Replacing the long-range repulsion in tetravinylethylene by a short-range lower bound

The molecule is C₁₀H₁₂, with the SMILES C=CC(C=C)=C(C=C)C=C. Its 10 carbons, numbered in that order, have one π orbital each, and the nine bonds are 1–2–3–4–5, 6–7–8, 9–10, 3–6 and 6–9. The Hamiltonian is H = −Σ tᵢⱼhᵢⱼ + U Σ nᵢ↑nᵢ↓ + Σ Vᵢⱼ(nᵢ − 1)(nⱼ − 1), where hᵢⱼ = Σσ (c†ᵢσ cⱼσ + h.c.) hops along a bond. The hopping tᵢⱼ is 2.2 eV on 2–3, 3–4, 6–7 and 6–9, and 2.6 eV on the other bonds, with U = 8 eV. The geometry is idealized as flat, with bonds of 1.4 Å and 120° angles; 1–2–3–6, 6–3–4–5, 2–3–6–7, 3–6–7–8 and 3–6–9–10 are trans. The last sum has each pair of atoms once. At r Å apart, Vᵢⱼ is the screened form U/(2√(1 + 0.6117r²)) rounded to 0.01 eV, which at the shortest distances gives 2.70 eV at 1.40 Å, 1.87 eV at 2.42 Å and 1.66 eV at 2.80 Å.

E₀ is the lowest energy of this finite Pariser–Parr–Pople model with 10 π electrons. How much of the repulsion can a short-range model keep, while staying below it as an operator?

Bounds are rounded outwards (lower ones down, upper ones up), and the uniform repulsion W is rounded down. Errors come from the printed numbers.

Up to one-body terms the repulsion is ½Σᵢⱼ Vᵢⱼnᵢnⱼ, with Vᵢᵢ = U. Its rows for inequivalent atoms are:
atom 1: 8.00, 2.70, 1.87, 1.66, 1.87, 1.31, 1.02, 0.82, 1.16, 0.89
atom 2: 2.70, 8.00, 2.70, 1.87, 1.66, 1.87, 1.31, 1.02, 1.66, 1.16
atom 3: 1.87, 2.70, 8.00, 2.70, 1.87, 2.70, 1.87, 1.31, 1.87, 1.31

Put xᵢ = nᵢ − 1, so that Σxᵢ = 0; all eigenvalues below are on such neutral vectors. If V − W is positive semidefinite on them, dropping ½x·(V − W)x can only lower the energy. This is Onsager's argument, and it leaves the repulsion W and a one-body potential. The simpler model's ground state, tried in the full H, also gives an upper bound. A uniform on-site W can be as large as V's least eigenvalue, 4.620 eV, whose charge pattern is (0.09, −0.29, 0.56, −0.29, 0.09, −0.56, 0.29, −0.09, 0.29, −0.09). With W = 4.62 eV, the dropped term's mean in H's numerical ground state is spread over V's eigenvectors as follows.

eigenvalue v | ⟨x²⟩ along it | ½(v − 4.62)⟨x²⟩
4.620 | 0.5612 | 0.000
4.904 | 0.4514 | 0.064
5.009 | 0.5459 | 0.106
5.152 | 0.5375 | 0.143
5.569 | 0.4819 | 0.229
6.831 | 0.0550 | 0.061
6.876 | 0.2786 | 0.314
7.528 | 0.0579 | 0.084
10.170 | 0.0685 | 0.190

A small semidefinite program then chooses, for each of three ranges, a W that is positive semidefinite on neutral vectors and makes that mean nearly least, and V − W ⪰ 0 is checked exactly after rounding. The table has one entry of each symmetry class where some W isn't 0.

atom or pair | V | W on-site | W up to one bond | W up to two bonds
1 | 8.00 | 5.34 | 6.05 | 6.05
2 | 8.00 | 4.63 | 5.77 | 5.94
3 | 8.00 | 4.52 | 5.49 | 6.50
1–2 | 2.70 | 0 | 0.90 | 0.90
2–3 | 2.70 | 0 | 0.48 | 1.09
3–6 | 2.70 | 0 | 0.50 | 1.22
1–3 | 1.87 | 0 | 0 | 0.46
2–4 | 1.87 | 0 | 0 | 0.17
2–6 | 1.87 | 0 | 0 | 0.32

Each interacting model's energy is certified by Barta's inequality in Lieb's cone of spin-reflection-positive states, in about 0.2 s. The best determinant found, which breaks spin symmetry with |n↑ − n↓| up to 0.51, gives −16.388 eV, which is 2.385 eV above the last row's upper bound. Errors are measured from that bound, as shares of this correlation energy.

W | largest eigenvalue of V − W | dropped term's mean in H's state | Σ⟨nᵢ↑nᵢ↓⟩ in the simpler model | E₀ ≥ | E₀ ≤ | lower bound's error
none (Hartree) | 10.17 | 8.209 | 2.50 | −29.641 | −15.982 | 456%
uniform on-site | 5.55 | 1.191 | 1.66 | −20.055 | −18.671 | 54%
on-site | 5.17 | 0.823 | 1.61 | −19.657 | −18.705 | 37%
up to one bond | 3.28 | 0.462 | 1.58 | −19.253 | −18.754 | 20%
up to two bonds | 2.90 | 0.299 | 1.56 | −19.082 | −18.764 | 13%
all of V | 0.00 | 0.000 | 1.52 | −18.774 | −18.773 | –

Cutting V off in the fluctuations x, while keeping the one-body potential, isn't safe. Taking U alone or U and the bonds' Vᵢⱼ as W leaves least eigenvalues of −3.38 and −3.89 eV in V − W, and gives energies of about −15.336 and −18.701 eV, both above E₀.